Bazley's projection for a perturbed oscillator in three dimensions

(a) A particle in three dimensions has H = −∇² + V with V = V₀ + P, V₀ = r² and P = 4/(r² + 1)² (ħ²/2m = 1). E₀ is its lowest energy with angular momentum ℓ = 2. Bound E₀ from below using only matrix elements of 1/P.
(b) As in (a), with V₀ = 4r².

Bounds are rounded outwards (lower ones down, upper ones up). Gaps and percentages come from the rounded numbers as printed.

(a) Writing ψ = r²Yf(r), with Y a spherical harmonic, makes f a radial function in 7 dimensions, with ∇²f = f″ + 6f′/r and weight r⁶.

With V₀ alone the levels are eₙ = 4n + 7, so E₀ ≥ 7. As P > 0, Cauchy–Schwarz gives P ≥ Σ|φᵢ⟩(M⁻¹)ᵢⱼ⟨φⱼ| over the first few eigenfunctions, with Mᵢⱼ = (φᵢ, φⱼ/P). This leaves all other levels unmoved. Here 1/P = r⁴/4 + r²/2 + 1/4. In units of ‖φ₀‖², integrals are averages over e^(−r²), with ⟨rⁿ⁺²⟩/⟨rⁿ⟩ = (n + 7)/2.

Start with φ₀ = e^(−r²/2):
  M₀₀ = ⟨1/4 + r²/2 + r⁴/4⟩ = 1/4 + 7/4 + 63/16 = 95/16
The lowest level moves to 7 + 16/95 = 681/95, which is under e₁ = 11 and so bounds E₀.

Add φ₁ = (1 − 2r²/7)e^(−r²/2), of energy 11 and squared norm 2/7:
  M₀₁ = ⟨1/4 + 3r²/7 + 3r⁴/28 − r⁶/14⟩ = 1/4 + 3/2 + 27/16 − 99/16 = −11/4
  M₁₁ = ⟨1/4 + 5r²/14 − 3r⁴/196 − 5r⁶/49 + r⁸/49⟩ = 1/4 + 5/4 − 27/112 − 495/56 + 1287/112 = 219/56
On this span the operator is diag(e) + M⁻¹diag(‖φ‖²) = [[101707/14029, 704/14029], [2464/14029, 155839/14029]]. Its characteristic equation 14029E² − 257546E + 1129673 = 0 has no root below 7.247, which is under e₂ = 15 and so bounds E₀.

Upper bound. Take f = (1 + r²)φ with φ = e^(−2r²/3), where the prefactor cancels the denominator of P. Averaging over the normalized φ², ⟨rⁿ⁺²⟩/⟨rⁿ⟩ = 3(n + 7)/8, so ⟨r²⟩ = 21/8, ⟨r⁴⟩ = 567/64 and ⟨r⁶⟩ = 18711/512. Then
  norm = ⟨r⁴ + 2r² + 1⟩ = 567/64 + 21/4 + 1 = 967/64
  kinetic = ⟨16r⁶/9 − 16r⁴/9 + 4r²/9⟩ = 2079/32 − 63/4 + 7/6 = 4837/96
  potential = ⟨r⁶ + 2r⁴ + r² + 4⟩ = 18711/512 + 567/32 + 21/8 + 4 = 31175/512
and E₀ ≤ (4837/96 + 31175/512)/(967/64) < 7.365.

So 7.247 ≤ E₀ ≤ 7.365, a gap of 38% of the shift that P causes (0.310). Numerically (uncertified) E₀ ≈ 7.3100. On the same scale the lower bounds 7.000, 7.168 and 7.247 miss it by 100%, 46% and 20%, and the upper by 18%.

(b) With V₀ alone the levels are eₙ = 2(4n + 7), so E₀ ≥ 14. Here 1/P = r⁴/4 + r²/2 + 1/4. In units of ‖φ₀‖², integrals are averages over e^(−2r²), with ⟨rⁿ⁺²⟩/⟨rⁿ⟩ = (n + 7)/4.

Start with φ₀ = e^(−r²):
  M₀₀ = ⟨1/4 + r²/2 + r⁴/4⟩ = 1/4 + 7/8 + 63/64 = 135/64
The lowest level moves to 14 + 64/135 = 1954/135, which is under e₁ = 22 and so bounds E₀.

Add φ₁ = (1 − 4r²/7)e^(−r²), of energy 22 and squared norm 2/7:
  M₀₁ = ⟨1/4 + 5r²/14 − r⁴/28 − r⁶/7⟩ = 1/4 + 5/8 − 9/64 − 99/64 = −13/16
  M₁₁ = ⟨1/4 + 3r²/14 − 47r⁴/196 − 6r⁶/49 + 4r⁸/49⟩ = 1/4 + 3/8 − 423/448 − 297/224 + 1287/448 = 275/224
On this span the operator is diag(e) + M⁻¹diag(‖φ‖²) = [[404854/27661, 3328/27661], [11648/27661, 617182/27661]]. Its characteristic equation 27661E² − 1022036E + 9031844 = 0 has no root below 14.629, which is under e₂ = 30 and so bounds E₀.

Upper bound. Take f = (1 + r²)φ with φ = e^(−5r²/4), where the prefactor cancels the denominator of P. Averaging over the normalized φ², ⟨rⁿ⁺²⟩/⟨rⁿ⟩ = (n + 7)/5, so ⟨r²⟩ = 7/5, ⟨r⁴⟩ = 63/25 and ⟨r⁶⟩ = 693/125. Then
  norm = ⟨r⁴ + 2r² + 1⟩ = 63/25 + 14/5 + 1 = 158/25
  kinetic = ⟨25r⁶/4 + 5r⁴/2 + r²/4⟩ = 693/20 + 63/10 + 7/20 = 413/10
  potential = ⟨4r⁶ + 8r⁴ + 4r² + 4⟩ = 2772/125 + 504/25 + 28/5 + 4 = 6492/125
and E₀ ≤ (413/10 + 6492/125)/(158/25) = 23309/1580 < 14.753.

So 14.629 ≤ E₀ ≤ 14.753, a gap of 18% of the shift that P causes (0.700). Numerically (uncertified) E₀ ≈ 14.6997. On the same scale the lower bounds 14.000, 14.474 and 14.629 miss it by 100%, 32% and 10%, and the upper by 7.6%.